Three lower bounds compared for a quadratic-plus-quartic potential on the line

(a) A particle on the line has H = −d²/dx² + V with V = x⁴/5 + x²/4 (ħ²/2m = 1). E₀ is its lowest energy among odd states. Bound E₀ by a solvable potential, by a factorization and by Temple's inequality.
(b) As in (a), with V = x⁴/5 + 2x².

Bounds are rounded outwards (lower ones down, upper ones up). Gaps, percentages and ratios of misses come from the rounded numbers as printed.

(a) Writing ψ = xf(|x|) makes f a radial function in 3 dimensions, with ∇²f = f″ + 2f′/x and weight x². Below, x stands for |x|.

The harmonic potential V₀ = x² has levels eₙ = 4n + 3. Since
  V − V₀ + 45/64 = x⁴/5 − 3x²/4 + 45/64 = (1/5)(x² − 15/8)² ≥ 0
min–max gives E₀ ≥ 3 − 45/64 = 147/64.

For real W(x), integrating ‖f′ + Wf‖² by parts gives H = A†A + U, with A = d/dx + W and U = V + div W − W², where div W = W′ + 2W/x (it is enough to treat f that vanish near x = 0). As A†A ≥ 0, E₀ ≥ inf U, and a number lies under U if the difference can be written with no negative term. With W = bx² + ax, U = (1/5 − b²)x⁴ − 2abx³ + (1/4 − a²)x² + 4bx + 3a, and inf U is largest near a = 0.825 and b = 0.138. For W = 7x²/50 + 21x/25,
  div W = 14x/25 + 63/25 and W² = 49x⁴/2500 + 147x³/625 + 441x²/625
  U = 451x⁴/2500 − 147x³/625 − 1139x²/2500 + 14x/25 + 63/25
  U − 2439/1000 = (x − 3/2)²(451x²/2500 + 153x/500 + 7/240) + (41/1500)(x − 3/4)² ≥ 0
so E₀ ≥ 2439/1000 = 2.439.

Let E₁ be the next level in this sector. The harmonic potential V₀ = 16x²/9 has levels eₙ = (4/3)(4n + 3). Since
  V − V₀ + 3 = x⁴/5 − 55x²/36 + 3 = (1/5)(x² − 275/72)² + 427/5184 ≥ 0
min–max gives E₁ ≥ 28/3 − 3 = 19/3. If E₁ ≥ ρ, then (H − E₀)(H − ρ) ≥ 0, so a state of mean energy η < ρ and variance σ² gives Temple's bounds η − σ²/(ρ − η) ≤ E₀ ≤ η.

For f = (1 + x²/3)φ with φ = e^(−3x²/4), (H − 3)f = (x⁶/15 − 7x⁴/15 + x²/2 − 1/2)φ. Averaging over the normalized φ², ⟨xⁿ⁺²⟩/⟨xⁿ⟩ = (n + 3)/3, so ⟨x²⟩ = 1, ⟨x⁴⟩ = 5/3, ⟨x⁶⟩ = 35/9, ⟨x⁸⟩ = 35/3, ⟨x¹⁰⟩ = 385/9 and ⟨x¹²⟩ = 5005/27. Then
  ‖f‖² = ⟨x⁴/9 + 2x²/3 + 1⟩ = 5/27 + 2/3 + 1 = 50/27
  (f, (H − 3)f) = ⟨x⁸/45 − 4x⁶/45 − 3x⁴/10 + x²/3 − 1/2⟩ = 7/27 − 28/81 − 1/2 + 1/3 − 1/2 = −61/81
  ‖(H − 3)f‖² = ⟨x¹²/225 − 14x¹⁰/225 + 64x⁸/225 − 8x⁶/15 + 43x⁴/60 − x²/2 + 1/4⟩ = 1001/1215 − 1078/405 + 448/135 − 56/27 + 43/36 − 1/2 + 1/4 = 853/2430
so η = 3 + (−61/81)/(50/27) = 389/150 and σ² = (853/2430)/(50/27) − (61/150)² = 136/5625. Thus E₀ ≥ 389/150 − (136/5625)/(19/3 − 389/150) = 2561/990 > 2.5868.

So 2.5868 ≤ E₀ ≤ 2.5934, a gap of 0.25% of the height above the bottom of the well. Numerically (uncertified) E₀ ≈ 2.59070. On the same scale the lower bounds 2.2968, 2.4390 and 2.5868 miss it by 11%, 5.9% and 0.15%, and the upper by 0.10%. Here Temple's inequality comes 0.1517/0.0039 ≈ 39 times closer than the factorization.

(b) The harmonic potential V₀ = 625x²/256 has levels eₙ = (25/16)(4n + 3). Since
  V − V₀ + 81/320 = x⁴/5 − 113x²/256 + 81/320 = (1/5)(x² − 9/8)² + 11x²/1280 ≥ 0
min–max gives E₀ ≥ 75/16 − 81/320 = 1419/320.

With W = kx² + bx + a, U = (1/5 − k²)x⁴ − 2bkx³ + (−2ak − b² + 2)x² + (4k − 2ab)x + 3b − a² + 2a/x, and inf U is largest near a = 0.0398, b = 1.39 and k = 0.152. For W = 3x²/20 + 139x/100 + 1/25,
  div W = 3x/5 + 417/100 + 2/(25x) and W² = 9x⁴/400 + 417x³/1000 + 19441x²/10000 + 139x/1250 + 1/625
  U = 71x⁴/400 − 417x³/1000 + 559x²/10000 + 611x/1250 + 10421/2500 + 2/(25x)
  x(U − 9091/2000) = 71x⁵/400 − 417x⁴/1000 + 559x³/10000 + 611x²/1250 − 3771x/10000 + 2/25 = (x − 1/2)²[(x − 5/4)²(71x/400 + 817/4000) + 781x/160000 + 11/12800] + 17x³/40000 + 11x²/40000 ≥ 0
so E₀ ≥ 9091/2000 = 4.5455.

The harmonic potential V₀ = 25x²/9 has levels eₙ = (5/3)(4n + 3). Since
  V − V₀ + 4/5 = x⁴/5 − 7x²/9 + 4/5 = (1/5)(x² − 2)² + x²/45 ≥ 0
min–max gives E₁ ≥ 35/3 − 4/5 = 163/15 > 21/2.

For f = (1 + 4x²/15)φ with φ = e^(−x²), (H − 5)f = (4x⁶/75 − x⁴/3 + 2x²/5 − 3/5)φ. Averaging over the normalized φ², ⟨xⁿ⁺²⟩/⟨xⁿ⟩ = (n + 3)/4, so ⟨x²⟩ = 3/4, ⟨x⁴⟩ = 15/16, ⟨x⁶⟩ = 105/64, ⟨x⁸⟩ = 945/256, ⟨x¹⁰⟩ = 10395/1024 and ⟨x¹²⟩ = 135135/4096. Then
  ‖f‖² = ⟨16x⁴/225 + 8x²/15 + 1⟩ = 1/15 + 2/5 + 1 = 22/15
  (f, (H − 5)f) = ⟨16x⁸/1125 − 8x⁶/225 − 17x⁴/75 + 6x²/25 − 3/5⟩ = 21/400 − 7/120 − 17/80 + 9/50 − 3/5 = −383/600
  ‖(H − 5)f‖² = ⟨16x¹²/5625 − 8x¹⁰/225 + 173x⁸/1125 − 124x⁶/375 + 14x⁴/25 − 12x²/25 + 9/25⟩ = 3003/32000 − 231/640 + 3633/6400 − 217/400 + 21/40 − 9/25 + 9/25 = 4529/16000
so η = 5 + (−383/600)/(22/15) = 4017/880 and σ² = (4529/16000)/(22/15) − (383/880)² = 173/48400. Thus E₀ ≥ 4017/880 − (173/48400)/(21/2 − 4017/880) > 4.56417.

So 4.56417 ≤ E₀ ≤ 4.56478, a gap of 0.013% of the height above the bottom of the well. Numerically (uncertified) E₀ ≈ 4.564584. On the same scale the lower bounds 4.43437, 4.54550 and 4.56417 miss it by 2.9%, 0.42% and 0.0091%, and the upper by 0.0043%. Here Temple's inequality comes 0.019084/0.000414 ≈ 46 times closer than the factorization.